Moment hierarchy for the spin-2 Heisenberg model on the pendant-spin ruby lattice, J = (1, 0.8, −0.3)

Spins 2 sit on the infinite ruby lattice with one extra site hanging from every site. Its 2D cell has twelve sites (A1 to A6, B1 to B6), and A4(0,1) is A4 shifted by (0,1) cells. Each cell's 18 bonds form three symmetry classes:
class 1, J₁ = 1: A1–A3, A1–A6, A2–A4, A2–A5, A3–A6, A4–A5 (making triangles)
class 2, J₂ = 0.8: A1–A2, A1–A4(0,1), A2–A3(−1,0), A3–A5(0,1), A4–A6(−1,0), A5–A6 (making hexagons)
class 3, J₃ = −0.3: A1–B1, A2–B2, A3–B6, A4–B3, A5–B4, A6–B5 (to the pendant sites, making dimers)
H = Σ J Sᵢ·Sⱼ counts each bond once, with ħ = 1. Bound the ground-state energy per site, e.

Bounds and proved ranges are rounded outwards (lower ends down, upper ends up), and a tiny safety margin can shift even round values. Gaps and percentages come from the printed numbers.

Let c₁, c₂, c₃ be the means of ⟨S·S⟩ over each class. Then e = 0.5 c₁ + 0.4 c₂ − 0.15 c₃. Adding angular momenta shows −c₃ ≥ −4 on a bond, 2c₂ ≥ −10 on a two-arm star (A1, A2, A4(0,1)) and 3c₁ ≥ −9 on a triangle (A1, A3, A6). Multiplying by 0.15, 0.2 and 1/6 and summing gives e ≥ −4.1000.

Any state bounds e from above. These repeat a unit along the given cell vectors, perhaps with commuting or disjoint gates on top, so that interval arithmetic can evaluate them on the infinite lattice.
optimized unit | repeated by | e ≤
24 unentangled spins | (1,0) (1,−2) | −2.88 + 10⁻⁶
24 spins with 36 commuting gates exp(−iθSᶻSᶻ), one a bond, in local axes | (1,0) (1,−2) | −3.1046
two 6-site and twelve 1-site clusters | (1,0) (1,−2) | −3.0680
two 6-site and twelve 1-site clusters joined by eight 2-site gates | (1,0) (1,−2) | −3.1257

The matrix ⟨P†Q⟩ over any list of operators is positive semidefinite in every state. A ground state averaged over symmetries keeps its energy, so entries can be equated under translations and 12 point operations, and many vanish or coincide by spin symmetries and time reversal. Optimizing over the remaining entries, or moments, is a semidefinite program, whose dual certificate is verified in interval arithmetic. Lists are centred on A1 and B1, with 1 included, and reach is the sum of an operator's sites' distances from the centre, in bonds. For example, with A1, A3, A2 as sites 0 to 2, the matrix's real part, summed over components, includes
P \ Q | S₀ | S₁ | S₂ | iS₀×S₁ | iS₀×S₂
S₀ | 6 | c₁ | c₂ | −c₁ | −c₂
S₁ | c₁ | 6 | ⟨S₁·S₂⟩ | c₁ | 0
S₂ | c₂ | ⟨S₁·S₂⟩ | 6 | 0 | c₂
iS₀×S₁ | −c₁ | c₁ | 0 | 36 − c₁ − ⟨(S₀·S₁)²⟩ | 6⟨S₁·S₂⟩ − Re⟨(S₀·S₁)(S₀·S₂)⟩
iS₀×S₂ | −c₂ | 0 | c₂ | 6⟨S₁·S₂⟩ − Re⟨(S₀·S₁)(S₀·S₂)⟩ | 36 − c₂ − ⟨(S₀·S₂)²⟩

rung | operators added (how many at each centre) | moments | e ≥ | relative gap to −3.1257 | uncertified c₁, c₂, c₃ | seconds
1 | Sᵢ to reach 1 (6+2) | 8 | −4.8001 | 54% | −3.00, −6.00, 6.00 | <0.1
2 | Sᵢ to reach 3 (38+18) | 77 | −4.8001 | 54% | −3.00, −6.00, 6.00 | <0.1
3 | Sᵢ·Sⱼ on bonds to reach 4 (23+6) | 138 | −4.8001 | 54% | −3.00, −6.00, 6.00 | <0.1
4 | Sᵢ×Sⱼ on bonds to reach 6 (51+23) | 413 | −3.5626 | 14% | −2.41, −4.45, 3.87 | 0.2
5 | rank-2 SᵢSⱼ on bonds to reach 4 (23+6) | 413 | −3.5626 | 14% | −2.41, −4.45, 3.87 | 0.2
6 | products of spins two steps apart to reach 2 (63+12) | 1152 | −3.5326 | 13% | −2.40, −4.41, 3.80 | 1
7 | three-spin products to reach 2 (40+0) | 1370 | −3.5077 | 12% | −2.34, −4.42, 3.80 | 2
8 | Sᵢ to reach 4 (66+38); Sᵢ·Sⱼ on bonds to reach 6 (51+23); Sᵢ×Sⱼ on bonds to reach 8 (92+51); rank-2 SᵢSⱼ on bonds to reach 6 (51+23); products of spins two steps apart to reach 3 (87+12); three-spin products to reach 4 (128+16) | 4227 | −3.4891 | 12% | −2.32, −4.40, 3.80 | 41
Rank 2 is the symmetric traceless part of the tensor product, and pairs two steps apart get all three products. Three-spin products live on connected triples, as Sᵢ(Sⱼ·Sₖ) and Sᵢ·(Sⱼ×Sₖ). The levels of a bond require −c₃ ≥ −4, but rungs 1, 2 and 3 have −6.00, −6.00 and −6.00. Rung 4 has −3.87.

Starting from rung 7's −3.5077, each group of operators is either dropped or extended by one shell, and the extensions' gains were used to choose rung 8:
operators | e ≥ if dropped | next reach (how many) | moments | e ≥ if extended
Sᵢ | −3.5657 | 4 (66+38) | 1827 | −3.5039
Sᵢ·Sⱼ on bonds | −3.5165 | 5 (47+20) | 1571 | −3.5073
Sᵢ×Sⱼ on bonds | −3.5819 | 7 (87+47) | 1925 | −3.5017
rank-2 SᵢSⱼ on bonds | −3.5077 | 5 (47+20) | 1571 | −3.5077
products of spins two steps apart | −3.5258 | 3 (87+12) | 1517 | −3.5062
three-spin products | −3.5326 | 3 (96+16) | 2078 | −3.4990
Dropping Sᵢ×Sⱼ on bonds costs most, 0.0742 or 19% of that rung's gap. Of the extensions that were run, that of three-spin products gains most, 0.0087 or 2.3% of that rung's gap.

Rung 8 raises the −4.1000 worked out above to −3.4891, with a separate certificate that isn't printed. So −3.4891 ≤ e ≤ −3.1257, which is 0.2457 to 0.6091 below the unentangled state's −2.88. Minimizing and maximizing a mean under rung 7 and e ≤ −3.1257 bounds it too.
symmetry-averaged mean | rung 8, uncertified | best trial state | proved range
c₁ | −2.319 | −1.839 | −2.771 to −1.352
c₂ | −4.398 | −4.138 | −4.811 to −3.042
c₃ | 3.801 | 3.673 | ≥ 0.994
S·S on A1–B5 (2 steps) | −1.974 | not run | −2.679 to 0.455
S·S on A1–A5 (2 steps) | 1.999 | not run | 0.792 to 3.099
S·S on A1–B4 (3 steps) | 1.956 | not run | −0.996 to 3.759
S·S on A1–B3 (3 steps) | 1.918 | not run | not run
S·S on A1–B4(1,0) (4 steps) | −3.817 | not run | not run

At other values of the spin S, rung 7 and a state with commuting gates, its repeating unit and angles chosen afresh for each row, give these bounds, beside the rung's uncertified means, all divided by S²:
S | e/S² ≥ | e/S² ≤ | relative gap | c₁ | c₂ | c₃ | S·S on A1–B5
1/2 | −1.1375 | −0.9759 | 17% | −0.82 | −1.52 | 0.80 | −0.49
1 | −0.9630 | −0.8385 | 15% | −0.68 | −1.22 | 0.89 | −0.49
3/2 | −0.9048 | −0.7962 | 14% | −0.62 | −1.14 | 0.93 | −0.50
5/2 | −0.8607 | −0.7645 | 13% | −0.57 | −1.08 | 0.96 | −0.50
3 | −0.8500 | −0.7568 | 12% | −0.56 | −1.07 | 0.97 | −0.50